Bounds from concavity in the ionic Hubbard model on a two-dimensional net with 8-rings and six sites per cell at n = 1

Spin-½ electrons move on an infinite two-dimensional lattice with sites A, B, C, D, E and F in each cell. Each cell's bonds, with the far end's cell offset in brackets, are of three types:
  α: A–C, D–F, A–C(1,0), D–F(1,0)
  β: B–C, D–B(1,0)
  γ: E–F, E–A(0,1)
Coordination numbers are 3 for A, C, D and F, and 2 for B and E.

  H = −Σ_bonds t T_ij + Σ_sites [(U/2) q_i² + ε q_i],

with T_ij = Σ_σ (c†_iσ c_jσ + h.c.) and q_i = n_i − 1. Here t = 1 and U = 5; ε = 0.5 on A, B and F; ε = −0.5 on C, D and E. There is n = 1 electron per site, and e is the ground-state energy per site. Let x = 0.5 be the size of ε. What do energy bounds at other values of x prove about w = ⟨∂H/∂x⟩ per site, in any ground state at x = 0.5?

Bounds on e and w are rounded outwards (lower ones down, upper ones up). Gaps come from the printed numbers.

Here w = (1/3)⟨q_i on A and F⟩ + (1/6)⟨q_i on B⟩ − (1/3)⟨q_i on C and D⟩ − (1/6)⟨q_i on E⟩, averaged over equivalent terms. The ground state at x = 0.5 is a trial state at any other x, so e(x) ≤ e(0.5) + (x − 0.5)w. A lower bound at a larger x therefore limits w from below, and one at a smaller x from above.

Lower bounds come from Anderson's argument. In a symmetry-averaged state equivalent terms have equal means, so one cell of H − μ Σ q_i has the same mean as any cluster operator h with the same total coefficient for each type of term. That mean is at least the lowest level of h over all particle numbers. The equivalent sites are A ~ F and C ~ D. The coefficients are optimized on the sites D00 E00 F00 B10, and then on D00 E00 F00 A01 B10 E10 F10 A11, there with T_ij and S_i·S_j allowed on further pairs (S_i the spin at i), in 7 s a point. Sites are named by position, so B10 is site B of cell (1,0). Upper bounds are from mean-field states or strips in matrix-product states of bond dimension up to 64. The gap between the two is given relative to the energy that the upper bound gains over uncorrelated sites, filled at random so as to minimize just the on-site terms. These have energy 0.

At x = 0.5, with sites numbered from 1 as listed, the coefficients on four sites, at μ = 0, round to
  h = −4 T_13 − 2 T_14 − 2 T_23 + 5 q_3² + 2.5 q_4² + 5 q_1² + 2.5 q_2² + q_3 + 0.5 q_4 − q_1 − 0.5 q_2.
With 0, 1, 2, … electrons the lowest levels are about 15.00, 5.33, −1.36, −4.32, −6.068, −4.32, −1.36, 5.33, 15.00. The proved minimum gives e ≥ −6.0685/6 ≥ −1.012.

At x = 1, the coefficients on four sites, at μ = 0, round to
  h = −4 T_13 − 2 T_14 − 2 T_23 + 5 q_3² + 2.5 q_4² + 5 q_1² + 2.5 q_2² + 2 q_3 + q_4 − 2 q_1 − q_2.
The levels are about 15.00, 5.02, −1.63, −4.86, −6.341, −4.86, −1.63, 5.02, 15.00. The proved minimum gives e ≥ −6.3412/6 ≥ −1.057.

The table's other lower bounds, including all those on 8 sites, come from separate certificates that are not shown. Unless stated otherwise, what follows uses the better lower bound in each row.
x | lower bound, 4 sites | lower bound, 8 sites | upper bound | gap
0 | −0.997 | −0.741 | – | –
0.125 | −0.998 | −0.741 | – | –
0.25 | −1.001 | −0.744 | −0.541 | 38%
0.375 | −1.006 | −0.747 | – | –
0.5 | −1.012 | −0.753 | −0.550 | 37%
0.75 | −1.030 | −0.769 | – | –
1 | −1.057 | −0.793 | −0.587 | 35%
1.5 | −1.141 | −0.872 | – | –
2 | −1.275 | −1.004 | – | –

The chords from x = 0.5 are:
  to 0: w ≤ (−0.550 + 0.741)/0.5 ≤ 0.382
  to 0.125: w ≤ (−0.550 + 0.741)/0.375 ≤ 0.510
  to 0.25: w ≤ (−0.550 + 0.744)/0.25 ≤ 0.776
  to 0.375: w ≤ (−0.550 + 0.747)/0.125 ≤ 1.576
  to 0.75: w ≥ (−0.769 + 0.550)/0.25 ≥ −0.876
  to 1: w ≥ (−0.793 + 0.550)/0.5 ≥ −0.486
  to 1.5: w ≥ (−0.872 + 0.550) ≥ −0.322
  to 2: w ≥ (−1.004 + 0.550)/1.5 ≥ −0.303
So −0.303 ≤ w ≤ 0.382, from x = 2 and 0. The trial state has −0.048 (uncertified). With four sites the range is −0.484 to 0.894. The short chord to 0.75 is not the best, and over so small a step the gap 0.203 amounts to 0.81 in w.

At x = 0.25 the best chords go to 2 and 0: w ≥ (−1.004 + 0.541)/1.75 ≥ −0.265 and w ≤ (−0.541 + 0.741)/0.25 ≤ 0.800, against −0.024 in the trial state.
At x = 1 the best chords go to 2 and 0: w ≥ (−1.004 + 0.587) ≥ −0.417 and w ≤ (−0.587 + 0.741) ≤ 0.154, against −0.103 in the trial state.
These two ranges overlap, so they do not prove that w changes at all. Concavity also fills in the table: e(0.625) is at least the average of −0.753 and −0.769, so at least −0.761, and at most −0.550 + 0.125 × (0.382) ≤ −0.502.